Partition function of an Ising spin glass on a small-world ring

Spins σ = ±1 on sites a to n have H = −ΣJσσ′ over 24 bonds.
J = 1: an, be, cm, dg, fg, gh, ij, jk
J = −1: ae, cd, de, ef, ej, fk, kl, lm
J = 3: ab, ai, ak, bc, hi, mn
J = −3: al, hj
Bound ln Z at kT = 4.

Bounds are rounded outwards (lower ones down, upper ones up), and the gaps between them come from the printed numbers.

As a trial state, keep only the tree ab, ai, ak, al, bc, cd, de, ef, fg, hi, hj, lm, mn. Correlations multiply along it, with t₁ = tanh(1/4) = 0.2449 and t₃ = tanh(3/4) = 0.6351, so the other bonds' J⟨σσ⟩ are: ae via bcd, −t₁²t₃²; an via lm, t₁t₃²; be via cd, t₁²t₃; cm via bal, t₁t₃³; dg via ef, t₁³; ej via dcbaih, t₁²t₃⁵; fk via edcba, t₁³t₃³; gh via fedcbai, −t₁⁴t₃⁴; ij via h, −t₃²; jk via hia, −t₃⁴; kl via a, t₃². Gibbs–Bogoliubov adds (t₁³ + t₁²t₃ + t₁t₃² − t₁²t₃² + t₁t₃³ − t₃⁴ + t₁³t₃³ + t₁²t₃⁵ − t₁⁴t₃⁴)/T to 14 ln 2 + 8 ln cosh(3/4) + 5 ln cosh(1/4), so ln Z ≥ 11.934. Retuning the tree's correlations gives 12.002, with lm moving most, to −0.44.

If a random tree contains each bond with probability ρ, then H is the mean of tree models with couplings J/ρ, and convexity bounds ln Z from above. With the two trees
ae, al, be, cm, dg, ef, fg, hj, ij, jk, kl, lm, mn
ab, ai, ak, al, an, bc, cd, de, ej, fk, gh, hi, mn
equally likely, ln Z ≤ 14 ln 2 + 3 ln cosh(3/2) + 8 ln cosh(1/2) + 2 ln cosh(3/4) ≤ 13.748. Weighting all spanning trees by Π|J| makes ρ = |J| times the effective resistance: it runs from about 0.29 on ij to about 0.83 on mn. The unrounded values give 13.505.

Any n sites can hold Σρ ≤ n − 1, and within that limit the best ρ evens out |J|/ρ. Taking the densest part each time, and then contracting it, gives the bonds among a, h, i, j, k, l, with Σ|J| = 18 for five tree bonds; then ab, ae, an, bc, be, cm, ej, lm, mn, with Σ|J| = 15 for five tree bonds; then the rest, with Σ|J| = 7 for three tree bonds. So ln Z ≤ 14 ln 2 + 5 ln cosh(9/10) + 5 ln cosh(3/4) + 3 ln cosh(7/12) ≤ 13.279, whatever the signs.

Splitting Z by the relative signs of some spins merges them into one, which feels the sum of their fields. Each line bounds one branch's ln Z with its own best ρ, after any constant ΣJσσ′/T among the merged spins.
i = j: field 3a − e + k; 1/4 + 13 ln 2 + 3 ln cosh(11/12) + 5 ln cosh(3/4) + 3 ln cosh(1/2) + ln cosh(1/4) ≤ 12.0591
i = −j: field 3a + e + 6h − k; −1/4 + 13 ln 2 + ln cosh(3/2) + 3 ln cosh(11/12) + 5 ln cosh(3/4) + 3 ln cosh(7/12) ≤ 12.5071
i = j = a: field 3b − 2e + 4k − 3l + n; 1 + 12 ln 2 + 2 ln cosh(1) + 5 ln cosh(3/4) + 3 ln cosh(1/2) + ln cosh(1/4) ≤ 11.868
i = j = −a: field −3b − 2k + 3l − n; −1/2 + 12 ln 2 + 6 ln cosh(3/4) + 4 ln cosh(7/16) + ln cosh(1/4) ≤ 9.770
i = −j = a: field 3b + 6h + 2k − 3l + n; 1/2 + 12 ln 2 + ln cosh(3/2) + 6 ln cosh(3/4) + 4 ln cosh(1/2) ≤ 11.704
i = −j = −a: field −3b + 2e + 6h − 4k + 3l − n; −1 + 12 ln 2 + ln cosh(3/2) + 2 ln cosh(1) + 5 ln cosh(3/4) + 3 ln cosh(7/12) ≤ 10.816
The table sums Z over these branches and those of further splits, giving each its own retuned tree for the lower bound. The spins are picked greedily for the upper bound, in an untimed search. Gaps are relative to ln Z − 14 ln 2, which by enumeration is 2.546.
spins merged | ln Z ≥ | ln Z ≤ | gap | time
ij | 12.052 | 13.002 | 37% | 0.1 s
ija | 12.077 | 12.710 | 25% | 0.2 s
ijab | 12.108 | 12.598 | 19% | 0.4 s
ijabm | 12.157 | 12.485 | 13% | 0.7 s
ijabmf | 12.207 | 12.407 | 7.9% | 1 s
ijabmfd | 12.241 | 12.318 | 3.0% | 2 s
ijabmfdg | 12.242 | 12.278 | 1.4% | 3 s

Of three rings of 3 bonds, abe and hij are frustrated; of eight rings of 4 bonds, aefk and efkj are frustrated. Enumeration gives the levels −32 (×2), −30 (×4), −28 (×14), −26 (×30), … and ln Z = 12.250. Bethe's choice ρ = 1 gives 12.265. At other temperatures, without branching, ln Z is bounded as follows.
T | tree ≥ | exact | reweighted ≤
16 | 9.85 | 9.87 | 9.95
8 | 10.29 | 10.38 | 10.67
2 | 17.84 | 18.21 | 21.35
1 | 32.96 | 33.06 | 40.74